Hydrogen near a hard wall

Let r₁ and r₂ be the distances from z = −5 and z = 5 on the axis. An electron is kept to z > 0, with ψ = 0 on the boundary and H = −½∇² − 1/r₂, in atomic units. Enclose E, the lowest level with L_z = 2, in the 3D continuum.

Bounds are rounded outwards (lower ones down, upper ones up), as are the least and greatest ratios before they are added. Gaps come from the printed numbers.

Removing the wall gives E ≥ −1/18. Moving it up to the nucleus instead gives E ≤ −1/32.

With ξ, η = (r₁ ± r₂)/10 and ψ = (x + iy)² f(ξ)g(η), 2r₁r₂(H − ε)ψ/ψ = α(ξ) + β(η), where
  αf = (1 − ξ²)f″ − 6ξf′ − (50εξ² + 10ξ)f,
  βg = (η² − 1)g″ + 6ηg′ + (50εη² − 10η)g.
For positive f and g that vanish at the wall, min α + min β ≥ 0 proves E ≥ ε, and max α + max β ≤ 0 proves E ≤ ε, since (H − ε)ψ/ψ then has one sign (Barta). Write ε = −p²/50. Put t = (ξ − 1)/(ξ + 1) in f and η = 1 − t in g, with derivatives in t from now on. The form f = e^(−pξ)(ξ + 1)^σ u(t), with σ = 5/p − 3, keeps α bounded. When a quotient's numerator and denominator are expanded in t^j(1 − t)^(n − j), it is a weighted mean of the ratios of their coefficients.

At p = 1.55:
  961αu = −(961t − 1922t² + 961t³)u″ − (2883 − 7446.2t − 1395t²)u′ + (985.1025 − 483t)u,
  u = 11 + t,
  α = (7953.1275 + 3118.3025t + 912t²)/[961(11 + t)],
  with ratios 7953.1275/10571 ≈ 0.752, 19024.5575/22103 ≈ 0.861, 11983.43/11532 ≈ 1.039.
  βg = −(2t − t²)g″ − (6 − 6t)g′ − (12.4025 − 14.805t + 2.4025t²)g, and a finite β needs g″(1) = 0,
  g = (1 − t)(24 − 23t + 16t² − 8t³ + 7t⁴ − 5t⁵ + 2t⁶) = 24 − 47t + 39t² − 24t³ + 15t⁴ − 12t⁵ + 7t⁶ − 2t⁷,
  β = (−15.66 + 16.5775t + 45.385t² − 262.6425t³ + 482.3025t⁴ − 361.1325t⁵ + 52.3525t⁶ + 41.6225t⁷ − 4.805t⁸)/(24 − 23t + 16t² − 8t³ + 7t⁴ − 5t⁵ + 2t⁶),
  with ratios −15.66/24 ≈ −0.653, −108.7025/169 ≈ −0.643, −277.0525/527 ≈ −0.526, −519.165/949 ≈ −0.547, −666.1225/1082 ≈ −0.616, −447.395/802 ≈ −0.558, −173.2325/378 ≈ −0.458, −58/104 ≈ −0.558, −6/13 ≈ −0.462.
Since 0.75 − 0.66 > 0, E ≥ −0.04805.

At p = 1.52:
  361αu = −(361t − 722t² + 361t³)u″ − (1083 − 2707.88t − 570t²)u′ + (202.8744 − 239.25t)u,
  u = 12 + t,
  α = (1351.4928 + 39.7544t + 330.75t²)/[361(12 + t)],
  with ratios 1351.4928/4332 ≈ 0.312, 2742.74/9025 ≈ 0.304, 1721.9972/4693 ≈ 0.367.
  βg = −(2t − t²)g″ − (6 − 6t)g′ − (12.3104 − 14.6208t + 2.3104t²)g,
  g = (1 − t)(24 − 23t + 15t² − 3t³ − 2t⁴ + 2t⁵) = 24 − 47t + 38t² − 18t³ + t⁴ + 4t⁵ − 2t⁶,
  β = (−13.4496 + 26.0384t − 112.384t² + 293.3824t³ − 313.8976t⁴ + 85.0688t⁵ + 33.8624t⁶ − 4.6208t⁷)/(24 − 23t + 15t² − 3t³ − 2t⁴ + 2t⁵),
  with ratios −13.4496/24 ≈ −0.560, −68.1088/145 ≈ −0.470, −238.5952/381 ≈ −0.626, −348.6976/567 ≈ −0.615, −214.176/516 ≈ −0.415, −112.0352/287 ≈ −0.390, −64/91 ≈ −0.703, −6/13 ≈ −0.462.
Since 0.37 − 0.39 < 0, E ≤ −0.04620.

Polynomials fitted to flatten α and β do better, and are checked exactly. Numerical solutions guide the fits and each ε. The ranges are taken at ε ≈ E, and gaps are relative to the free level's binding 1/18.
degree | range of α | range of β | lower | upper | relative gap | seconds
2 | 1.2e-4 | 12 | −0.089 | −0.025 | 1.2 | 0.1
3 | 1.8e-6 | 1.3 | −0.0495 | −0.0440 | 0.099 | 0.1
4 | 6.7e-8 | 1.0 | −0.0493 | −0.0450 | 0.077 | 0.2
6 | 2.7e-10 | 0.053 | −0.04712 | −0.04690 | 0.0040 | 0.09
8 | 2.6e-12 | 0.0029 | −0.047021 | −0.047009 | 2.2e-4 | 0.1
11 | 6.3e-15 | 3.2e-5 | −0.04701551 | −0.04701538 | 2.3e-6 | 0.2
15 | 7.0e-16 | 6.0e-8 | −0.04701544652 | −0.04701544628 | 4.3e-9 | 0.2
α and β approach the separation constants 0.5510 and −0.5510 (uncertified).

Varying the nucleus's z:
nucleus's z | lower | upper
3.5 | −0.042261 | −0.042260
4.5 | −0.045554 | −0.045553
5 | −0.047016 | −0.047015
7 | −0.051342 | −0.051341